The one-electron bond of charges 0.75 and 0.6, over all distances

In atomic units and in the continuum, h = −∇²/2 − 0.75/r₁ − 0.6/r₂ has the ground-state energy ε when its centres are fixed R apart. Bound E, the least value of ε + 0.45/R.

Final and intermediate bounds are rounded outwards (lower ones down, upper ones up), with their coefficients and those of P rounded in the safe direction. The gap comes from the printed bounds.

1. Local energies at a few distances. Put ξ = (r₁ + r₂)/R, η = (r₂ − r₁)/R, x = (1 − η)/2 and ψ = (ξ + c)^σ·e^(βη − pξ)P(x), with σ = 1.35R/(2p) − 1. Then hψ/ψ + 2p²/R² = (GP/P − f)/(2r₁r₂), where y = 1/(ξ + c),
f = σ[2pc + σ + 1 − 2(p(c² − 1) + cσ)y + (σ − 1)(c² − 1)y²] and GP = x(1 − x)(4(p² − β²)P + 4βP′ − P″) + (1 − 2x)((2β − 0.15R)P − P′).
By Barta's inequality, P > 0 and GP ≥ P·max f prove that h is at least −2p²/R². P comes from the power series, and a polynomial is nonnegative on [0, 1] if its coefficients' running sums are.
R = 1.1, p = 0.663: σ = 1.485/1.326 − 1 ≈ 0.11991, and c = 0.93 gives f ≤ 0.2822 − 0.0052y + 0.0143y² ≤ 0.2834 for 0 < y ≤ 1/1.93. With β = 0.1, P = 1 − 0.2484x + 0.2784x² − 0.0227x³ + 0.023x⁴ has GP − 0.2834P = 0.00021856x − 0.0000823184x² + 0.0009784768x³ + 0.0025428964x⁴ + 0.0401152132x⁵ − 0.039520348x⁶ ≥ 0. So R²ε ≥ −0.879138.
R = 1.5, p = 0.866: σ = 2.025/1.732 − 1 ≈ 0.16917, and c = 0.92 gives f ≤ 0.4674 − 0.0076y + 0.0216y² ≤ 0.4694 for 0 < y ≤ 1/1.92. With β = 0.2, P = 1 − 0.295x + 0.437x² − 0.016x³ + 0.062x⁴ has GP − 0.4694P = 0.0006 + 0.002672x − 0.00177488x² + 0.008911568x³ + 0.177706928x⁴ + 0.001406272x⁵ − 0.176069088x⁶ ≥ 0. So R²ε ≥ −1.499912.
R = 2.1, p = 1.15: σ = 2.835/2.3 − 1 ≈ 0.23261, and c = 0.9 gives f ≤ 0.769 + 0.005y + 0.034y² ≤ 0.782 for 0 < y ≤ 1/1.9. With β = 0.3, P = 1 − 0.5x + 0.75x² − 0.07x³ + 0.18x⁴ has GP − 0.782P = 0.003 + 0.0085x + 0.04725x² − 0.00221x³ + 0.62384x⁴ + 0.2659x⁵ − 0.8874x⁶ ≥ 0. So R²ε ≥ −2.645.
R = 3, p = 1.52: σ = 4.05/3.04 − 1 ≈ 0.33224, and c = 0.9 gives f ≤ 1.352 − 0.006y + 0.043y² ≤ 1.361 for 0 < y ≤ 1/1.9. With β = 0.5, P = 1 − 0.811x + 1.138x² − 0.217x³ + 0.408x⁴ + 0.058x⁵ + 0.103x⁶ has GP − 1.361P = 0.003321x − 0.0013556x² + 0.0010654x³ + 0.016444x⁴ + 0.003162x⁵ + 1.950107x⁶ − 0.978428x⁷ − 0.8488848x⁸ ≥ 0. So R²ε ≥ −4.6208.
R = 4.2, p = 1.99: σ = 5.67/3.98 − 1 ≈ 0.42462, and c = 0.9 gives f ≤ 2.126 − 0.003y + 0.047y² ≤ 2.138 for 0 < y ≤ 1/1.9. With β = 1, P = 1 − 0.77x + 1.26x² + 0.1x³ + 0.8x⁴ + 0.52x⁵ + 0.52x⁶ + 0.38x⁷ has GP − 2.138P = 0.002 + 0.03176x + 0.004612x² + 0.026812x³ − 0.023264x⁴ + 0.17692x⁵ + 0.160528x⁶ + 17.72336x⁷ − 13.338856x⁸ − 4.499352x⁹ ≥ 0. So R²ε ≥ −7.9202.
R = 6.1, p = 2.88: σ = 8.235/5.76 − 1 ≈ 0.42969, and c = 0.9 gives f ≤ 2.842 + 0.138y + 0.047y² ≤ 2.928 for 0 < y ≤ 1/1.9. With β = 1.5, P = 1 − 0.9x + 3.4x² + 2.3x³ + 7.3x⁴ + 9.5x⁵ + 13x⁶ + 15x⁷ has GP − 2.928P = 0.057 − 0.0337x + 0.84936x² − 0.75322x³ − 0.04026x⁴ + 9.2385x⁵ − 3.38328x⁶ + 1019.7666x⁷ − 644.1948x⁸ − 362.664x⁹ ≥ 0. So R²ε ≥ −16.5888.

2. Between them. R²ε is concave, since in units of R the operator R²h is linear in R. So it lies above its chords, and for U = ε + 0.45/R:
R ≤ 0.87: the united atom gives R²ε ≥ −0.91125R², and U ≥ −0.3941.
0.87 to 1.1: R²ε ≥ 0.0268 − 0.8236R, so U ≥ 0.0268/R² − 0.3736/R ≥ −0.3941, with the minimum at R = 0.87.
1.1 to 1.5: R²ε ≥ 0.8280 − 1.5520R, so U ≥ 0.8280/R² − 1.102/R ≥ −0.3667, with the minimum at R = 1.5.
1.5 to 2.1: R²ε ≥ 1.3628 − 1.9085R, so U ≥ 1.3628/R² − 1.4585/R ≥ −0.3903, with the minimum at R ≈ 1.87.
2.1 to 3: R²ε ≥ 1.9653 − 2.1954R, so U ≥ 1.9653/R² − 1.7454/R ≥ −0.3876, with the minimum at R ≈ 2.25.
3 to 4.2: R²ε ≥ 3.6277 − 2.7495R, so U ≥ 3.6277/R² − 2.2995/R ≥ −0.3644, with the minimum at R ≈ 3.16.
4.2 to 6.1: R²ε ≥ 11.2423 − 4.5625R, so U ≥ 11.2423/R² − 4.1125/R ≥ −0.3761, with the minimum at R ≈ 5.47.
R ≥ 6.1: ε rises with R (Lieb and Simon), so U ≥ −16.5888/6.1² ≥ −0.4459.
The least of these gives E ≥ −0.4459.

3. A trial state at R = 2. Take e^(−1.01ξ)Y with Y = 1 + 0.2η + 0.2η². The volume element is (ξ² − η²)dξ dη. So for charges Z₁ and Z₂ and a decay rate w in ξ, ⟨h⟩ = 2⟨w²(ξ² − 1) + (1 − η²)Y′²/Y² − R(Z₁ + Z₂)ξ − R(Z₁ − Z₂)η⟩/(R²⟨ξ² − η²⟩), with separate averages over ξ and η. The weight e^(−2.02ξ) on ξ > 1 gives ⟨ξ⟩ = 151/101 and ⟨ξ²⟩ = 25301/10201. Also
Y² = 1 + 0.4η + 0.44η² + 0.08η³ + 0.04η⁴ and (1 − η²)Y′² = 0.04 + 0.16η + 0.12η² − 0.16η³ − 0.16η⁴.
The weight Y² has mean 433/375 on |η| < 1, and gives ⟨η⟩ = 56/433, ⟨η²⟩ = 1121/3031 and ⟨(1 − η²)Y′²/Y²⟩ = 18/433. So
⟨h⟩ ≈ 2(1.01²·1.4802 + 0.041570 − 2.7·1.4950 − 0.3·0.12933)/(2²(2.4802 − 0.36984)), and ⟨h⟩ ≤ −0.5979. Hence E ≤ −0.5979 + 0.45/2 = −0.3729.

Result: −0.4459 ≤ E ≤ −0.3729. The gap is 79.7% of the trial state's bond energy, 0.09165. Numerical separation gives −0.3732 (uncertified), 0.0727 above the lower bound and 0.0003 below the upper. Against the separated limit −0.28125, the bond is worth between 0.09165 and 0.16465. The weakest stretch starts at R = 6.1.